Bounds from closed walks for the mass-imbalanced Hubbard model on the Bernal stack of honeycomb lattices at n = 1

Spin-½ electrons move on an infinite three-dimensional lattice with sites A, B, C and D in each cell. Each cell's bonds, with the far end's cell offset in brackets, are of two types:
  α (in the layers): A–B, C–D, B–A(1,0,0), D–C(1,0,0), B–A(0,1,0), D–C(0,1,0), with t↑ = 1, t↓ = 0.6
  β (between layers): B–C, C–B(0,0,1), with t↑ = 0.5, t↓ = 0.3
Coordination numbers are 3 for A and D, and 5 for B and C.

  H = Σ_bonds [−t↑ T↑_ij − t↓ T↓_ij] + Σ_sites U d_i,

with T↑_ij = c†_i↑ c_j↑ + h.c., T↓_ij = c†_i↓ c_j↓ + h.c., n_i = n_i↑ + n_i↓ and d_i = n_i↑ n_i↓. Here U = 8. There is n = 1 electron per site, with any magnetization, and e is the ground-state energy per site. What do closed walks prove about e and ⟨d⟩?

Bounds are rounded outwards (lower ones down, upper ones up). Gaps come from the printed bounds, as does the percentage after “at least”, which is rounded down.

The Langer–Mattis bound. The lattice is bipartite, with A and C on one side and B and D on the other, so averaging over particle–hole conjugation makes every ⟨n_iσ⟩ = ½. Then b_iσ = (2n_i,−σ − 1)c_iσ has {b, b†} = 1 and ⟨{c, b†}⟩ = 0, so c and b obey Pauli's principle as two orbitals would. Since d = (c†b + b†c)/4 + n_σ/2, H is quadratic in them apart from U/4 per site, and a level ε of the spin-up hopping matrix gives the block [[ε, 1.25], [1.25, 0]] for spin up and 0.6 times that for spin down, with U shared in the ratio of the hoppings. Filling the negative levels gives
  e ≥ 2 − avg √(0.64ε² + 4),
where avg is the mean over that matrix's spectrum. The Fermi sea of the mean hopping in a staggered magnetic field ±Δ has ⟨d_i⟩ = ¼ − m_i², m_i being its staggered shift of ⟨n_i↑⟩. With |U|m² ≥ 2Δm − Δ²/|U|,
  e ≤ 2 + Δ²/8 − avg √(0.64ε² + Δ²).

At wave vector k the levels solve ε⁴ − (6.5 + 4 cos k₁ + 4 cos k₂ + 0.5 cos k₃ + 4 cos(k₁ − k₂))ε² + 15 + 16 cos k₁ + 16 cos k₂ + 2 cos 2k₁ + 4 cos(k₁ + k₂) + 16 cos(k₁ − k₂) + 2 cos 2k₂ + 4 cos(2k₁ − k₂) + 4 cos(k₁ − 2k₂) + 2 cos(2k₁ − 2k₂) = 0. Let w count the walks of j steps to each site, weighted by the product of their t. Then Σw², averaged over the start, is M_2j = avg ε^2j.
  From A (and likewise D), by j:
    1: 1 on B(−1,0,0), B(0,−1,0), B. Σw² = 3.
    2: 3 on A; 1 on A(−1,0,0), A(−1,1,0), A(0,−1,0), A(0,1,0), A(1,−1,0), A(1,0,0); 0.5 on C(−1,0,−1), C(−1,0,0), C(0,−1,−1), C(0,−1,0), C(0,0,−1), C. Σw² = 16.5.
    3: 5.5 on 3 sites; 2 on 3 sites; 1 on 12 sites; 0.5 on 6 sites; 0.25 on 6 sites. Σw² = 116.625.
    4: 16.5 on A; 8.5 on 6 sites; 5.375 on 6 sites; 2 on 12 sites; 1 on 18 sites; 0.75 on A(0,0,−1), A(0,0,1); 0.25 on 12 sites; 0.125 on 6 sites. Σw² = 947.0625.
    5: 38.875 on 3 sites; 21 on 3 sites; 12.75 on 6 sites; 12.5 on 6 sites; 7.375 on 6 sites; 4 on 6 sites; 3 on 18 sites; 2 on 3 sites; 1.5 on 6 sites; 1 on 18 sites; 0.75 on 12 sites; 0.25 on 6 sites; 0.125 on 6 sites; 0.0625 on 6 sites. Σw² ≈ 8404.8.
  From B (and likewise C), by j:
    1: 1 on A, A(0,1,0), A(1,0,0); 0.5 on C(0,0,−1), C. Σw² = 3.5.
    2: 3.5 on B; 1 on B(−1,0,0), B(−1,1,0), B(0,−1,0), B(0,1,0), B(1,−1,0), B(1,0,0); 0.5 on D(−1,0,−1), D(−1,0,0), D(0,−1,−1), D(0,−1,0), D(0,0,−1), D; 0.25 on B(0,0,−1), B(0,0,1). Σw² = 19.875.
    3: 5.5 on 3 sites; 3.375 on C(0,0,−1), C; 2 on 3 sites; 1 on 18 sites; 0.25 on 6 sites; 0.125 on C(0,0,−2), C(0,0,1). Σw² = 143.9375.
    4: 19.875 on B; 9.5 on 6 sites; 5.375 on 6 sites; 2.5 on B(0,0,−1), B(0,0,1); 2 on 12 sites; 1 on 18 sites; 0.75 on 12 sites; 0.125 on 6 sites; 0.0625 on B(0,0,−2), B(0,0,2). Σw² ≈ 1195.2.
Carried on to j = 6, this gives M_2 = (2 × 3 + 2 × 3.5)/4 = 3.25, M_4 = (2 × 16.5 + 2 × 19.875)/4 = 18.1875, M_6 = (2 × 116.625 + 2 × 143.9375)/4 = 130.28125, M_8 ≈ 1071.1, M_10 ≈ 9604.9 and M_12 ≈ 91369. Numbers marked ≈ are rounded from exact fractions, which the later steps use.

In x = ε², the square root has negative even derivatives and positive odd ones. So Gauss's quadrature overestimates its mean, and Radau's, with an extra node at x = 0, underestimates it.
  One Gauss node, at M_2: e ≥ 2 − √(0.64 × 3.25 + 4) ≥ −0.4658.
  One Radau node, at M_4/M_2 = 291/52 with weight M_2²/M_4 = 169/291, and Δ = 3.8: 2 + 1.805 − (122/291) × 3.8 − (169/291)√(0.64 × 291/52 + 14.44) gives e ≤ −0.2535.
More nodes are zeros of the orthogonal polynomials P_(j+1) = εP_j − a_j P_(j−1), with a_j = 3.25, 61/26, 23713/6344, ≈2.6677, ≈3.6435, ≈2.7547. An equation with ≈ has rounded coefficients, and the nodes solve the exact one. Each sum is of weight × square root, and its bound is certified from unrounded values.
  Gauss, to M_6: 1952x² − 18220x + 23713 = 0 at 1.56331 and 7.77070; 0.72828 × 2.23618 + 0.27172 × 2.99554 ≈ 2.44251, so e ≥ −0.4426.
  Radau, to M_8, Δ = 3.7: 16496x² − 197980x + 446659 = 0 at 3.01197 and 8.98972; 0.23115 × 3.70000 + 0.61256 × 3.95192 + 0.15629 × 4.40947 ≈ 3.96520, so e ≤ −0.2539.
  Gauss, to M_10: x³ − 15.645x² + 61.085x − 44.261 ≈ 0 at 0.93519, 4.75356 and 9.95643; 0.51409 × 2.14442 + 0.39761 × 2.65373 + 0.08830 × 3.22058 ≈ 2.44195, so e ≥ −0.4420.
  Radau, to M_12, Δ = 3.7: x³ − 18.4x² + 94.147x − 118.85 ≈ 0 at 1.88684, 5.98027 and 10.53280; 0.14507 × 3.70000 + 0.51909 × 3.85974 + 0.27826 × 4.18538 + 0.05758 × 4.52007 ≈ 3.96520, so e ≤ −0.2539.
Walks of 16, 24 or 32 steps give −0.4420 ≤ e ≤ −0.2539, in 0.1 s. By Radau's rule the lower formula is at most −0.4419.

Anderson's bound instead spreads one cell of H − μN over equivalent terms of an operator h on the sites C000 A001 B001 C001 A011 A101, numbered from 1, and takes its lowest level over all particle numbers. Sites are named by position, so B100 is site B of cell (1,0,0). The best weights, at μ = 4, round to
  h = −3.6(T↓_23 + T↓_35 + T↓_36)/3 − 0.6(T↓_13 + T↓_34)/2 − 6(T↑_23 + T↑_35 + T↑_36)/3 − (T↑_13 + T↑_34)/2 + 16(d_2 + d_5 + d_6)/3 + 16 d_3 − 8(n_2 + n_5 + n_6)/3 − 8 n_3.
With 0, 1, 2, … electrons the lowest levels are about 0.00, −9.75, −13.50, −15.86, −17.923, −17.943, −17.943, −17.943, −17.923, −15.86, −13.50, −9.75, 0.00. The proved minimum gives e ≥ [−17.9435 + 4 × 4]/4 ≥ −0.4859.
Below, U varies, and the best bounds' gap is relative to |upper bound|.
U | Langer–Mattis | cluster | upper bound | gap
2 | −0.9175 | −1.0681 | −0.8009 | 15%
4 | −0.6884 | −0.8033 | −0.4790 | 44%
8 | −0.4420 | −0.4859 | −0.2539 | 74%
16 | −0.2472 | −0.2520 | −0.1291 | 91%
32 | −0.1283 | −0.1263 | −0.0648 | 95%
The cluster is better at U = 32. At large U the two formulas tend to −4.16/|U| and −2.08/|U|.

At U = 8, a Hartree–Fock state (local spins up to 0.47, hardly any net spin, densities that differ by up to 0.05 on equivalent sites) improves the upper bound to −0.2647, so at least 5% of the gap between the two 32-step bounds lies on the upper side. Thus −0.4420 ≤ e ≤ −0.2647. The lower bound comes from walks of 32 steps, by a separate certificate that is not shown. Since e is concave in U with slope ⟨d⟩, the chord to U = 32 gives ⟨d⟩ ≥ (−0.1263 + 0.2647)/24 ≥ 0.005, and that to U = 4 gives ⟨d⟩ ≤ (−0.2647 + 0.6884)/4 ≤ 0.106. Uncertified, the lower formula's slope is 0.041, and the best trial state has 0.031.